Proving the ground-state spin of a seven-site cluster with 12 bonds as a site energy varies

The seven sites have one orbital each, and the 12 bonds are 1–2–…–7, 1–6, 1–7, 2–7, 3–6, 4–7 and 5–7. The Hamiltonian is H = −t Σ hᵢⱼ + U Σ nᵢ↑nᵢ↓, where hᵢⱼ = Σσ (c†ᵢσ cⱼσ + h.c.) hops along a bond. Here t = 1 and U = 6, so energies are in units of t.

Let H(λ) be this Hamiltonian with the energy of site 6 lowered by λ. E(S) is the finite model's lowest energy with six electrons and total spin S. Which spin is lowest at each point of 4 ≤ λ ≤ 6?

Lower bounds are rounded down, intervals where the spin is proved are rounded inwards, and those that contain a crossing outwards. Percentages come from the printed intervals.

Values on a grid prove nothing in between, but each E is a minimum of functions linear in λ, and so is concave. It therefore lies above the chord through any two lower bounds, between their points, and below the straight line ⟨H(λ)⟩ of any one trial state, whose slope is that state's occupation of the shifted sites, with a minus sign. The lower bounds below come from verified Cholesky factorizations (the numbers of multiplets are 490 for S = 0 and 588 for S = 1; 1.1 s in all), and the lines from the lowest state at each point, rounded upwards.

λ | E(0) ≥ | line above E(0) | E(1) ≥ | line above E(1) | other spins ≥
4 | −9.9776 | −5.482 − 1.1238λ | −9.9106 | −5.2995 − 1.1527λ | −9.0228
5 | −11.1347 | −5.1625 − 1.1944λ | −11.1104 | −4.8459 − 1.2528λ | −10.2439
5.35 | −11.5581 | −5.0013 − 1.2255λ | −11.5565 | −4.6183 − 1.2968λ | −10.7006
5.5 | −11.7430 | −4.922 − 1.2401λ | −11.7525 | −4.5083 − 1.3171λ | −10.9015
6 | −12.3766 | −4.5989 − 1.2962λ | −12.5052 | −2.2831 − 1.7036λ | −11.5950

The lines above E(0) from λ = 4 and 5 meet at λ ≈ 4.5255, at a height of −10.5678. The nearest rival chord, under E(1), is at −10.5411 there and clears both ends too, so S = 0 on that whole interval. Between λ = 5.35 and 5.5, the chord under E(1) minus the line −5.0013 − 1.2255λ above E(0) goes from 0.001225 to −0.01095, which gives S = 0 from 5.35 up to 5.365. Between λ = 5.5 and 5.35, the chord under E(0) minus the line −4.5083 − 1.3171λ above E(1) goes from 0.00935 to −0.003315, which gives S = 1 from 5.5 down to 5.390. The points were chosen one at a time, each near the middle of a long stretch that was still open. Using every interval's chords and the lines from its two ends, they decide this much:

point added | proved | share of the range left open
4 and 6 | S = 0 on (4, 4.38); S = 1 on (5.75, 6) | 69%
5 | S = 0 on (4, 5.12); S = 1 on (5.73, 6) | 31%
5.5 | S = 0 on (4, 5.27); S = 1 on (5.41, 6) | 7.0%
5.35 | S = 0 on (4, 5.365); S = 1 on (5.38, 6) | 0.75%

The singlet and the triplet cross somewhere in 5.365 ≤ λ ≤ 5.380. At λ = 5.35 their lines' slopes are −1.2255 and −1.2968, so raising λ favours the triplet.